Magnetization steps of spins 1/2 on a gyroelongated hexagonal pyramid

All 13 sites have spin s = 1/2. H = Σ J Sᵢ·Sⱼ over 30 bonds:
J = 4 on 1–13, 2–13, 3–13, 4–13, 5–13, 6–13, 7–8, 7–12, 8–9, 9–10, 10–11, 11–12
J = 1 on the path 1–2–…–7, 1–6, 1–7, 1–8, 2–8, 2–9, 3–9, 3–10, 4–10, 4–11, 5–11, 5–12, 6–12
Bound the lowest energy E(S) of each total spin. With M the total Sᶻ, which M are provably the ground state's in H − hM?

Bounds on E(S) are rounded outwards (lower ones down, upper ones up), and the largest ε is rounded up. Gaps, steps and percentages come from the printed numbers.

The polarized state has E(13/2) = 18×0.25 + 12×1 = 16.5. A magnon Σ uᵢS⁻ᵢ lowers this by ε if εuᵢ = Σⱼ J sⱼ(uᵢ − uⱼ). Here Σⱼ J sⱼ is 4 on {1…6}, 5 on {7…12} and 12 on {13}, which leads to ε(ε − 5)(ε − 9)(ε² − (13/2)ε + 39/4)²(ε² − 16ε + 26)(ε² − (23/2)ε + 125/4)² = 0. The largest ε is the top root of ε² − 16ε + 26, just under 14.1645. Magnons are bosons whose hard cores and SᶻSᶻ repulsion (J > 0) only raise the energy, so E(13/2 − k) ≥ 16.5 − 14.1645k, and ε is the saturation field.

For S = 5/2, split H − 3M into solvable pieces, whose minima add up to a lower bound. S(A) sums the spins on the sites A, and a ⊗ b → c gives the sizes of two spins and of their sum. M′ is a piece's own M:
  (1/4) S₁·S₂ − (1/4)M′ is least at 1/2 ⊗ 1/2 → 0: (1/4)×(−3/4) − (1/4)×0 = −3/16; likewise S₁·S₆, S₂·S₃, S₃·S₄, S₄·S₅ and S₅·S₆
  (3/2) S₇·S(8,12) is least at 1/2 ⊗ 1 → 1/2: (3/2)×(−1) = −3/2; likewise S₈·S(7,9), S₉·S(8,10), S₁₀·S(9,11), S₁₁·S(10,12) and S₁₂·S(7,11)
  (5/2) S₁₃·S(1…6) is least at 1/2 ⊗ 3 → 5/2: (5/2)×(−2) = −5
  (3/8) S(1,2,13)² − (1/2)M′ is least at spin 1/2: (3/8)×(3/4) − (1/2)×(1/2) = 1/32; likewise S(1,6,13)², S(2,3,13)², S(3,4,13)², S(4,5,13)² and S(5,6,13)²
  (1/2) S(1,7,8)² − (3/2)M′ is least at spin 1/2: (1/2)×(3/4) − (3/2)×(1/2) = −3/8; likewise S(2,8,9)², S(3,9,10)², S(4,10,11)², S(5,11,12)² and S(6,7,12)²
Bonds in several pieces get their full J: 3/4 + 1/4 = 1 on 1–2; 5/2 + 2×3/4 = 4 on 1–13; 2×3/2 + 1 = 4 on 7–8 (and bonds equivalent by symmetry). The pieces' fields total 3/2 + 2×1/2 + 2×1/4 = 3 on 1…6; 2×3/2 = 3 on 7…12; 6×1/2 = 3 on 13. Subtract the squares' s(s+1) terms, 189/16. The sum is −6×3/16 − 6×3/2 − 5 + 6×1/32 − 6×3/8 − 189/16 = −29, so at M = S, E(S) ≥ −29 + 3S.

A moment bound minimizes ⟨H⟩ requiring only ⟨O†O⟩ ≥ 0 for spin polynomials O of a given degree (at degree 3, scalars and vectors on connected sites), and that S² acts as S(S+1) in the moments used. From degree 2 it also uses two facts about a sector's lowest state: ⟨[H, Sᵢ·Sⱼ×Sₖ]⟩ = 0, and ⟨[O, [H, O]]⟩ ≥ 0 for O = Σ c Sᵢ·Sⱼ. At S = 5/2 the sizes are 11 (<0.1 s), 216 (0.3 s) and 1472 (3 s) moments. Certified bounds on E(S), with the pieces retuned for each S:
S | multiplets | magnons ≥ | pieces ≥ | degree 1 ≥ | degree 2 ≥ | degree 3 ≥ | trial ≤
11/2 | 12 | 2.335 | 1.961 | −25.019 | 2.335 | 2.335 | 2.336
9/2 | 65 | −11.829 | −7.240 | −29.829 | −6.710 | −6.611 | −6.610
7/2 | 208 | −25.994 | −16.240 | −31.952 | −14.088 | −14.046 | −14.043
5/2 | 429 | −40.158 | −21.500 | −31.772 | −17.803 | −17.781 | −17.778
3/2 | 572 | −54.323 | −22.000 | −30.791 | −17.883 | −17.792 | −17.780
1/2 | 429 | −68.487 | −22.000 | −29.063 | −17.575 | −17.425 | −17.407

Relative to the spectrum's width, about 16.5 + 17.78 = 34.28, the worst gaps to the trial energies are 149% for magnons (at S = 1/2), 13% for pieces (at S = 1/2), 80% for degree 1 (at S = 11/2), 0.49% for degree 2 (at S = 1/2) and 0.053% for degree 3 (at S = 1/2).

M = S is lowest wherever its trial energy − hS is below the lower bound − hS′ of every other spin S′. That proves these steps below saturation:
  M = 5/2 between h = −17.778 + 17.792 = 0.014 and −14.046 + 17.778 = 3.732
  M = 7/2 between h = −14.043 + 17.781 = 3.738 and −6.611 + 14.043 = 7.432
  M = 9/2 between h = −6.61 + 14.046 = 7.436 and 2.335 + 6.61 = 8.945
  M = 11/2 between h = 2.336 + 6.611 = 8.947 and 16.5 − 2.336 = 14.164
The widest of these, at 11/13 of the full M, spans 37% of the saturation field. With the upper and lower bounds swapped, the same test shows that S = 1/2 is never lowest at any h ≥ 0. The table leaves M = 3/2 undecided.